Relaxation rate of a kinetically constrained spin chain

In equilibrium the sites of an infinite chain independently hold 0 or 1, with probabilities 1/2 and 1/2. Site i is redrawn at rate 1 in the surroundings 0·11, 1·00, 1·01 and at rate 2 in the surroundings 0·01, 1·10, 1·11 (the dot is site i), and is frozen otherwise. Bound the generator's gap Δ.

All bounds are rounded outwards (lower ones down, upper ones up). The percentage width comes from the printed bounds.

Minus the generator is H = Σhᵢ, where hᵢ = g(1 − average over site i), and the rate g depends on the context, which is written with a dot for that site. A site with 11 on its right is always mobile, so that string can spread to free any site, and only constants are invariant.

On 2 free sites (in parentheses) between fixed ones, the nonzero blocks of H are
0(00,01)01: [[1,−1], [−1,1]], eigenvalues 0, 2
0(00,01,10,11)10 (and 1 more with this spectrum): [[2,0,−2,0], [0,1,0,−1], [−2,0,4,−2], [0,−1,−2,3]]/2, characteristic polynomial x(2x³ − 10x² + 13x − 4), eigenvalues 0, 0.449, 1.43, 3.12
0(00,01,10,11)11 (and 2 more with this spectrum): [[3,−1,−2,0], [−1,2,0,−1], [−2,0,4,−2], [0,−1,−2,3]]/2, characteristic polynomial x(2x − 3)(2x² − 9x + 8), eigenvalues 0, (9 − √17)/4, 3/2, (9 + √17)/4
0(10,11)00 (and 1 more with this spectrum): [[1,−1], [−1,1]]/2, eigenvalues 0, 1
1(00,01,10,11)00: [[1,0,−1,0], [0,2,0,−2], [−1,0,2,−1], [0,−2,−1,3]]/2, characteristic polynomial x(4x³ − 16x² + 17x − 4), eigenvalues 0, 0.329, 1.26, 2.41

On 3 free sites, the slowest blocks of H are
0(001,010,011,100,101,110,111)00: [[2,0,0,0,−2,0,0], [0,1,−1,0,0,0,0], [0,−1,2,0,0,0,−1], [0,0,0,1,0,−1,0], [−2,0,0,0,4,0,−2], [0,0,0,−1,0,2,−1], [0,0,−1,0,−2,−1,4]]/2, characteristic polynomial x(x − 1)(4x² − 6x + 1)(4x³ − 22x² + 31x − 7), eigenvalues 0, (3 − √5)/4, 0.278, 1, (3 + √5)/4, …
1(000,001,010,011,100,101,110,111)00: [[1,0,0,0,−1,0,0,0], [0,1,0,0,0,−1,0,0], [0,0,3,−1,0,0,−2,0], [0,0,−1,3,0,0,0,−2], [−1,0,0,0,2,0,−1,0], [0,−1,0,0,0,3,0,−2], [0,0,−2,0,−1,0,4,−1], [0,0,0,−2,0,−2,−1,5]]/2, characteristic polynomial x(x − 1)(8x⁶ − 80x⁵ + 296x⁴ − 504x³ + 397x² − 125x + 12), eigenvalues 0, 0.169, 0.397, 1, 1.31, …

Upper bounds. A test function Σₓe^(ikx)uₓ gives Δ ≤ f/S, its Dirichlet form over its variance, per site. Below, [w] is 1 where the string w occurs and 0 elsewhere. For u = [000000] at k = 0, f sums probability × rate × |change|² over one direction of each move that contributes: 00000(1→0)01 1/256 × 1 × 4; 00000(1→0)11 1/256 × 1/2 × 1; 10000(1→0)01 1/256 × 1 × 1; 1(1→0)00000 1/128 × 1/2 × 1. S is the Fourier sum of the covariances at all distances. The best few distinct bounds from each length of string, with k the best multiple of π/2 or π/3 for each u:
u | mean | covariance at distance 0, 1, … | k | S | f | Δ ≤
[0] | 1/2 | 1/4 | 0 | 1/4 | 9/32 | 9/8
[00] | 1/4 | 3/16, 1/16 | 0 | 5/16 | 11/32 | 11/10
[01] | 1/4 | 3/16, −1/16 | π | 5/16 | 5/16 | 1
[000] | 1/8 | 7/64, 3/64, 1/64 | 0 | 15/64 | 13/64 | 13/15
[100] | 1/8 | 7/64, −1/64, −1/64 | π/2 | 9/64 | 9/64 | 1
[0000] | 1/16 | 15/256, 7/256, 3/256, 1/256 | 0 | 37/256 | 13/128 | 26/37
[00000] | 1/32 | 31/1024, 15/1024, 7/1024, 3/1024, … | 0 | 83/1024 | 13/256 | 52/83
[000000] | 1/64 | 63/4096, 31/4096, 15/4096, 7/4096, … | 0 | 177/4096 | 13/512 | 104/177
Optimizing u on 2, 3, 7, 9 sites (2, 4, 64, 256 parameters, 0.3 s) gives Δ ≤ 1, 0.760, 0.389, 0.342 at k = 0.

Lower bounds. Let εₘ be the least nonzero level of m consecutive terms with the worst fixed boundary. Terms more than 2 apart commute, so their products are ≥ 0, and ‖h‖ ≤ 2. Squaring the block and adding its translates, as Knabe did, then gives Δ ≥ (mεₘ − 2² × 2)/(m − 2), which no length below makes positive. More flexibly, a semidefinite program makes Σᵢⱼhᵢhⱼ/(m − |i − j|) − γΣhᵢ/m + Y⊗1 − 1⊗Y ≥ 0 on the block, where Y acts on the excited states of m − 1 terms, within each class of strings that they connect. Over all translates Y cancels and only distant products are missing, so H² ≥ γH and Δ ≥ γ.
m | largest matrix | εₘ ≥ | that boundary | unknowns in Y | γ | seconds
3 | 8 | 0.1694 | 1…00 | 39 | fails (≈ −0.76) | 0.02
4 | 16 | 0.1233 | 1…00 | 217 | fails (≈ −0.13) | 0.04
5 | 32 | 0.0964 | 1…00 | 945 | 0.0356 | 0.4
6 | 64 | 0.0806 | 1…00 | 3937 | 0.0357 | 8
7 | 128 | 0.0704 | 1…00 | – | not run | 0.05
8 | 256 | 0.0634 | 1…00 | – | not run | 0.2

What mattered at m = 5. Each version of that inequality is limited by a worst block state (uncertified), whose products at distance 0, 1, … add up to about the best γ, in units of its energy. With Y = 0 it has 13, 3, 53, 5, 26% of its energy on successive terms, whereas Y forces equal shares.
version | % of its energy in the leading contexts | products by distance | γ
Y = 0 | 0·01: 88, 1·10: 6, 0·11: 3, 1·11: 1, the rest: 2 | 1.956, −0.386, −2.284, 0.120, 0.111 | none
no products beyond distance 2 | 0·01: 65, 1·10: 10, 0·11: 9, 1·11: 7, the rest: 9 | 1.822, −0.411, −1.713 | none
full | 1·00: 90, 1·10: 8, 1·01: 1, 0·01: 1, the rest: <1 | 1.0889, −1.1528, 0.0867, 0.0122, 0.0006 | 0.0356

So 0.0357 ≤ Δ ≤ 0.342, a width of 90% of the upper bound.